Projected repulsion in Cr¹⁸⁺ at spin 2 or more

In atomic units and in the continuum, six electrons around a fixed charge 24 have H = Σ (pᵢ²/2 − 24/rᵢ) + Σ 1/rᵢⱼ, with 15 pairs. Bound the lowest energy E with 5 spins up and 1 down.

Final and intermediate bounds are rounded outwards (lower ones down, upper ones up). Gaps come from the printed bounds.

1. Bare shells. Without repulsion, E ≥ −288·(2 + 4/4) = −864, and the next bare level is 40 higher.

2. One projection. By convexity and Σ rᵢⱼ² ≤ 6Σ rᵢ², the repulsion V is at least 15^(3/2)/√(6Σ rᵢ²). For nuclear charge Z, Z²⟨r²⟩ is 3, 42 and 30 in 1s, 2s and 2p, so the bare ground states have Z²⟨Σ rᵢ²⟩ ≤ 2·3 + 42 + 3·30 = 138. By Cauchy–Schwarz, V is at least their projector times a credit of 1/max⟨1/V⟩ (Bazley), which lifts them and leaves the next level in place. The credit is at least 24·15^(3/2)/√(6·138) ≥ 48.45, so E ≥ −864 + min(48.45, 40) = −824.

3. Projections pair by pair. By Cauchy–Schwarz, 1/r₁₂ is at least the inverse of r₁₂'s matrix on the pair states with n ≤ 2, and zero on the rest. In each block of spin, angular momentum and parity, the elements of Zr₁₂ between the configurations named are at most, in magnitude,
¹S (1s², 1s2s, 2s², 2p²): [2.19, 0.64, 0.05, 0.24; 0.64, 6.18, 0.28, 0.84; 0.05, 0.28, 8.47, 1.89; 0.24, 0.84, 1.89, 6.84]
¹Pᵒ (1s2p, 2s2p): [5.11, 0.12; 0.12, 6.73]
¹Dᵉ (2p²): [7.07]
³S (1s2s): [6.27]
³Pᵉ (2p²): [7.22]
³Pᵒ (1s2p, 2s2p): [5.39, 0.57; 0.57, 8.91]
Each matrix is below the diagonal of its row sums, whose largest values are 3.12 for 1s², 7.94 for 1s2s, 5.96 for 1s2p, 10.69 for 2s², 9.48 for 2s2p and 9.81 for 2p². Inverting, each such pair repels by at least Z over that number.

4. Occupation numbers. The pairs repel by at least 7.692 (1s²), 3.022 (1s2s), 4.026 (1s2p), 2.245 (2s²), 2.531 (2s2p) and 2.446 (2p²). Any electron outside n ≤ 2 has at least −32 and is given no repulsion. So H is at least a function of the 1s, 2s and 2p occupations, and E is at least its minimum over those that the spins allow. The four lowest of the 36 choices are
1s² 2s¹ 2p³: −2·288 − 4·72 + 7.692 + 2·3.022 + 6·4.026 + 3·2.531 + 3·2.446 ≥ −811.2
1s² 2s¹ 2p² with 1 at n ≥ 3: −2·288 − 3·72 − 32 + 7.692 + 2·3.022 + 4·4.026 + 2·2.531 + 2.446 ≥ −786.7
1s² 2p³ with 1 at n ≥ 3: −2·288 − 3·72 − 32 + 7.692 + 6·4.026 + 3·2.446 ≥ −784.9
1s² 2s¹ 2p¹ with 2 at n ≥ 3: −2·288 − 2·72 − 2·32 + 7.692 + 2·3.022 + 2·4.026 + 2.531 ≥ −759.7
So E ≥ −811.2.

5. A determinant's repulsion. Fill 1s 2s 2p₁ 2p₀ 2p₋₁ with spin up and 1s with spin down, all hydrogenic with charge ζ. In Slater integrals, ⟨V⟩ is
F⁰(1s,1s) + 6F⁰(1s,2p) + 2F⁰(1s,2s) + 3F⁰(2p,2p) + 3F⁰(2p,2s) − 0.6F²(2p,2p) − G⁰(1s,2s) − G¹(1s,2p) − G¹(2p,2s),
or ζ times 5/8 + 6·(59/243) + 2·(17/81) + 3·(93/512) + 3·(83/512) − 0.6·(45/512) − 16/729 − 112/2187 − 45/512 ≤ 3.31901.

6. The upper bound. ⟨H⟩ ≤ (3/2)ζ² − 68.68099ζ, and ζ ≈ 22.89 gives E ≤ −68.68099²/6 ≤ −786.1.

Result: −811.2 ≤ E ≤ −786.1. Relative to the trial energy's rise above step 1, 77.9, the gaps are 48.7% (one projection) and 32.2% (pair projections).

Second case. Projected repulsion in As²⁷⁺ at spin 2 or more. Six electrons around a fixed charge 33 have H = Σ (pᵢ²/2 − 33/rᵢ) + Σ 1/rᵢⱼ, with 15 pairs.

1. Bare shells. Without repulsion, E ≥ −(1089/2)·(2 + 4/4) = −1633.5, and the next bare level is 605/8 higher.

2. One projection. The credit is at least 33·15^(3/2)/√(6·138) ≥ 66.62, so E ≥ −3267/2 + min(66.62, 605/8) ≥ −1566.9.

3. Projections pair by pair. As in the last case.

4. Occupation numbers. The pairs repel by at least 10.57 (1s²), 4.156 (1s2s), 5.536 (1s2p), 3.086 (2s²), 3.481 (2s2p) and 3.363 (2p²). Any electron outside n ≤ 2 has at least −121/2 and is given no repulsion. The four lowest of the 36 choices are
1s² 2s¹ 2p³: −2·(1089/2) − 4·(1089/8) + 10.57 + 2·4.156 + 6·5.536 + 3·3.481 + 3·3.363 ≥ −1560.9
1s² 2s¹ 2p² with 1 at n ≥ 3: −2·(1089/2) − 3·(1089/8) − 121/2 + 10.57 + 2·4.156 + 4·5.536 + 2·3.481 + 3.363 ≥ −1506.6
1s² 2p³ with 1 at n ≥ 3: −2·(1089/2) − 3·(1089/8) − 121/2 + 10.57 + 6·5.536 + 3·3.363 = −1504
1s² 2s¹ 2p¹ with 2 at n ≥ 3: −2·(1089/2) − 2·(1089/8) − 2·(121/2) + 10.57 + 2·4.156 + 2·5.536 + 3.481 ≥ −1448.9
So E ≥ −1560.9.

5. A determinant's repulsion. As in the last case.

6. The upper bound. ⟨H⟩ ≤ (3/2)ζ² − 95.68099ζ, and ζ ≈ 31.89 gives E ≤ −95.68099²/6 ≤ −1525.8.

Result: −1560.9 ≤ E ≤ −1525.8. Relative to the trial energy's rise above step 1, 107.7, the gaps are 38.2% (one projection) and 32.6% (pair projections).

Third case. Projected repulsion in Tc³⁷⁺ at spin 2 or more. Six electrons around a fixed charge 43 have H = Σ (pᵢ²/2 − 43/rᵢ) + Σ 1/rᵢⱼ, with 15 pairs.

1. Bare shells. Without repulsion, E ≥ −(1849/2)·(2 + 4/4) = −2773.5, and the next bare level is 9245/72 higher.

2. One projection. The credit is at least 43·15^(3/2)/√(6·138) ≥ 86.81, so E ≥ −5547/2 + min(86.81, 9245/72) ≥ −2686.7.

3. Projections pair by pair. As in the last case.

4. Occupation numbers. The pairs repel by at least 13.78 (1s²), 5.415 (1s2s), 7.214 (1s2p), 4.022 (2s²), 4.535 (2s2p) and 4.383 (2p²). Any electron outside n ≤ 2 has at least −1849/18 and is given no repulsion. The four lowest of the 36 choices are
1s² 2s¹ 2p³: −2·(1849/2) − 4·(1849/8) + 13.78 + 2·5.415 + 6·7.214 + 3·4.535 + 3·4.383 ≥ −2678.9
1s² 2s¹ 2p² with 1 at n ≥ 3: −2·(1849/2) − 3·(1849/8) − 1849/18 + 13.78 + 2·5.415 + 4·7.214 + 2·4.535 + 4.383 ≥ −2578.2
1s² 2p³ with 1 at n ≥ 3: −2·(1849/2) − 3·(1849/8) − 1849/18 + 13.78 + 6·7.214 + 3·4.383 ≥ −2574.9
1s² 2s¹ 2p¹ with 2 at n ≥ 3: −2·(1849/2) − 2·(1849/8) − 2·(1849/18) + 13.78 + 2·5.415 + 2·7.214 + 4.535 ≥ −2473.2
So E ≥ −2678.9.

5. A determinant's repulsion. As in the last case.

6. The upper bound. ⟨H⟩ ≤ (3/2)ζ² − 125.68099ζ, and ζ ≈ 41.89 gives E ≤ −125.68099²/6 ≤ −2632.6.

Result: −2678.9 ≤ E ≤ −2632.6. Relative to the trial energy's rise above step 1, 140.9, the gaps are 38.4% (one projection) and 32.9% (pair projections).